Ground-state phase diagram of the hard-core lattice gas on the breathing kagome lattice

The infinite breathing kagome lattice has sites (0,0), (2,0), (0,2), repeated with periods (5,0) and (0,5), with metric R² = x² + xy + y². Each site has an occupation n = 0 or 1, and H = Σ V nᵢnⱼ − Σ μ nᵢ, counting each pair once, with couplings labelled by symmetry class. No two particles may form a pair of class 1, 2 or 3.

class | R² | example | pairs per site
1 | 4 | (0,0) to (2,0) | 1
2 | 9 | (−3,0) to (0,0) | 1
3 | 19 | (−3,0) to (0,2) | 2
4 | 25 | (0,0) to (5,0) | 2
5 | 39 | (0,0) to (5,2) | 2

Bound the ground-state energy per site, E₀, for all real V₄, V₅ and μ.

With spatial averages θ = ⟨n⟩ and P = ⟨nᵢnⱼ⟩, the energy per site is E = −μθ + 2V₄P₄ + 2V₅P₅. An inequality that holds in every state of a small cluster can be averaged over all the cluster's symmetry images. That makes it a linear constraint on these moments in any configuration, periodic or not. Below, a, b, c, … are the values on a cluster's sites, in order, and brackets give the classes of their pairs.

On the 4-site cluster a (2,0), b (7,0), c (0,2), d (0,5) [ac, ad, cd excluded; ab in class 4; bc, bd in 5], the integer N = a−b+c+d has ⟨N⟩ = 2θ and ⟨N²⟩ = 4θ − 2P₄ − 4P₅, so N(N−1) ≥ 0 gives L₁ = θ − P₄ − 2P₅ ≥ 0.
On the 6-site cluster a (2,−5), b (0,−3), c (−5,0), d (−3,0), e (0,0), f (0,2) [ab, ae, bc, bd, be, cd, de, df, ef excluded; ad, bf, ce in 4; ac, af, cf in 5], N = a+b+c+d+e+f has ⟨N⟩ = 6θ and ⟨N²⟩ = 6θ + 6P₄ + 6P₅, so (N−1)(N−2) ≥ 0 gives L₂ = 1 − 6θ + 3P₄ + 3P₅ ≥ 0.
On a (5,−3), b (0,0), c (2,0), d (5,0), e (0,2), f (5,2), g (0,5), k (2,5), add these lines, whose means follow the arrows:
  k − (a + c + d + e + g) → −4θ
  ae → P₄
  −bf − 2bk → −3P₅
  dg − ck → 0, in a further class 4′, with R² = 25
  ag − ak → 0, in a further class 6, with R² = 49
Over 22 allowed states the least sum is −1, so L₃ = 1 − 4θ + P₄ − 3P₅ ≥ 0.
On a (0,−3), b (5,−3), c (−3,0), d (0,0), e (2,0), f (5,0), g (7,0), k (0,2), l (5,2), m (−3,5), o (0,5), p (2,5), r (5,5), s (0,7), add:
  −(a + c) − 2(d + r) − 3(b + m) − 4(e + f + k + l + o + p) → −36θ
  3(bk + em) + 2(bl + fr + mp + or) + ak + ce + df + do → 18P₄
  −2(dl + dp) − 3(fs + go) − 4(es + gk) → −18P₅
  af + am + bc + co − 2(er + kr) → 0, in class 6
Over 176 allowed states the least sum is −8, so L₄ = 4 − 18θ + 9P₄ − 9P₅ ≥ 0.
On the sites of L₄, add:
  −(a + c) − 2(g + r + s) − 3(b + m) − 4(d + e + f + k + l + o + p) → −42θ
  3(bk + df + do + em) + 2(bl + eg + fr + gp + ks + ls + mp + or) + ak + ce → 30P₄
  −(fs + go) − 2(es + gk) → −6P₅
  af + am + bc + co − 2(er + kr) → 0, in class 6
Over 176 allowed states the least sum is −8, so L₅ = 4 − 21θ + 15P₄ − 3P₅ ≥ 0.
On a (0,−5), b (7,−5), c (0,−3), d (5,−3), e (−5,0), f (−3,0), g (0,0), k (2,0), l (5,0), m (7,0), o (0,2), p (−3,5), r (0,5), s (−5,7), t (0,7), add:
  −(g + k + o) → −3θ
  co + do + fk + gl + gr + kp → 6P₄
  −(ad + bc + ep + fs + lt + mr) → −6P₅
  ae + bm + st − (cd + fp + lr) → 0, in class 4′
Over 516 allowed states the least sum is −1, so L₆ = 1 − 3θ + 6P₄ − 6P₅ ≥ 0.
On a (0,−5), b (2,−5), c (5,−5), d (7,−5), e (0,−3), f (5,−3), g (−5,0), k (−3,0), l (0,0), m (2,0), o (5,0), p (7,0), r (−5,2), s (0,2), t (5,2), u (−5,5), v (−3,5), w (0,5), β (2,5), γ (−5,7), ζ (0,7), add:
  −(af + bs + cs + de + gv + kγ + lt + lβ + mr + mu + oζ + pw) → −12P₅
  ag + dp + γζ − (ef + kv + ow) → 0, in class 4′
Over 2,383 allowed states the least sum is −1, so L₇ = 1 − 12P₅ ≥ 0.

These, with the obvious P₄ ≥ 0 and P₅ ≥ 0, enclose a polytope with 9 vertices. As E is linear, its least value at a vertex bounds E₀ from below.

vertex | k with Lₖ = 0 | θ | P₄ | P₅ | E
I | 1, 2, 3 | 1/3 | 1/3 | 0 | (2V₄ − μ)/3
II | 1 | 0 | 0 | 0 | 0
III | 2 | 1/6 | 0 | 0 | −μ/6
IV | 2, 3, 4, 5 | 2/9 | 1/18 | 1/18 | (V₄ + V₅ − 2μ)/9
V | 1, 6, 7 | 1/6 | 0 | 1/12 | (V₅ − μ)/6
VI | 2, 5 | 5/27 | 0 | 1/27 | (2V₅ − 5μ)/27
VII | 1, 3, 4, 7 | 7/36 | 1/36 | 1/12 | (2V₄ + 6V₅ − 7μ)/36
VIII | 4, 5, 6, 7 | 5/27 | 1/108 | 1/12 | (V₄ + 9V₅ − 10μ)/54
IX | 5, 6 | 7/39 | 0 | 1/13 | (6V₅ − 7μ)/39

Periodic structures realize these:
I: particles only where x ≡ 2 mod 5 (3-site cell).
II: the empty lattice.
III: particles only where y ≡ 2 mod 10 (6-site cell).
IV: particles only where 3x + y ≡ 0, 7 mod 15 (9-site cell).
V: particles only where x − y ≡ 2, 13 mod 20 (12-site cell).
VI: particles only at (0,0), (7,0), (−5,7), (0,7), (5,7), with periods (15,0), (0,15) (27-site cell).
VII: particles only at (0,−8), (5,−8), (−8,0), (0,0), (5,0), (−8,5), (0,5), with periods (10,10), (−10,20) (36-site cell).

No structure was found for VIII or IX, so the bounds do not meet everywhere. At μ = 2, V₄ = 2, V₅ = −1, for example, IX and V give −20/39 ≤ E₀ ≤ −1/2, a gap of 1.1% of the range of the realized vertices' energies, −1/2 to 2/3. A realized vertex is a ground state wherever no adjacent vertex (in brackets) is lower:
I: μ ≥ 2V₄ (II), μ ≥ 4V₄ (III), V₅ + μ ≥ 5V₄ (IV), 6V₅ + 5μ ≥ 22V₄ (VII).
II: 2V₄ ≥ μ (I), μ ≤ 0 (III), V₅ ≥ μ (V).
III: 4V₄ ≥ μ (I), μ ≥ 0 (II), 4V₅ ≥ μ (VI).
IV: 5V₄ ≥ V₅ + μ (I), μ ≥ 3V₄ + V₅ (VI), 2V₅ + μ ≥ 2V₄ (VII), 3V₅ + 2μ ≥ 5V₄ (VIII).
V: μ ≥ V₅ (II), 2V₄ ≥ μ (VII), V₄ ≥ μ (VIII), V₅ + μ ≤ 0 (IX).
VI: μ ≥ 4V₅ (III), 3V₄ + V₅ ≥ μ (IV), 14V₅ + μ ≥ 0 (IX).
VII: 22V₄ ≥ 6V₅ + 5μ (I), 2V₄ ≥ 2V₅ + μ (IV), μ ≥ 2V₄ (V), μ ≥ 4V₄ (VIII).

The last table starts from the box in which each moment has its own range, and admits the Lₖ by cluster size. It counts the region's vertices and those that a structure realizes. The searches whose results were kept took 0.7 s, with candidate clusters and inequalities already listed.

inequalities | vertices | realized | relative volume
none | 8 | 1 | 1060
up to 4 sites | 4 | 1 | 88.4
up to 6 sites | 4 | 3 | 1.09
up to 8 sites | 5 | 3 | 1.01
up to 14 sites | 7 | 6 | 1.0005
up to 15 sites | 10 | 7 | 1.0001
up to 21 sites | 9 | 7 | 1.0000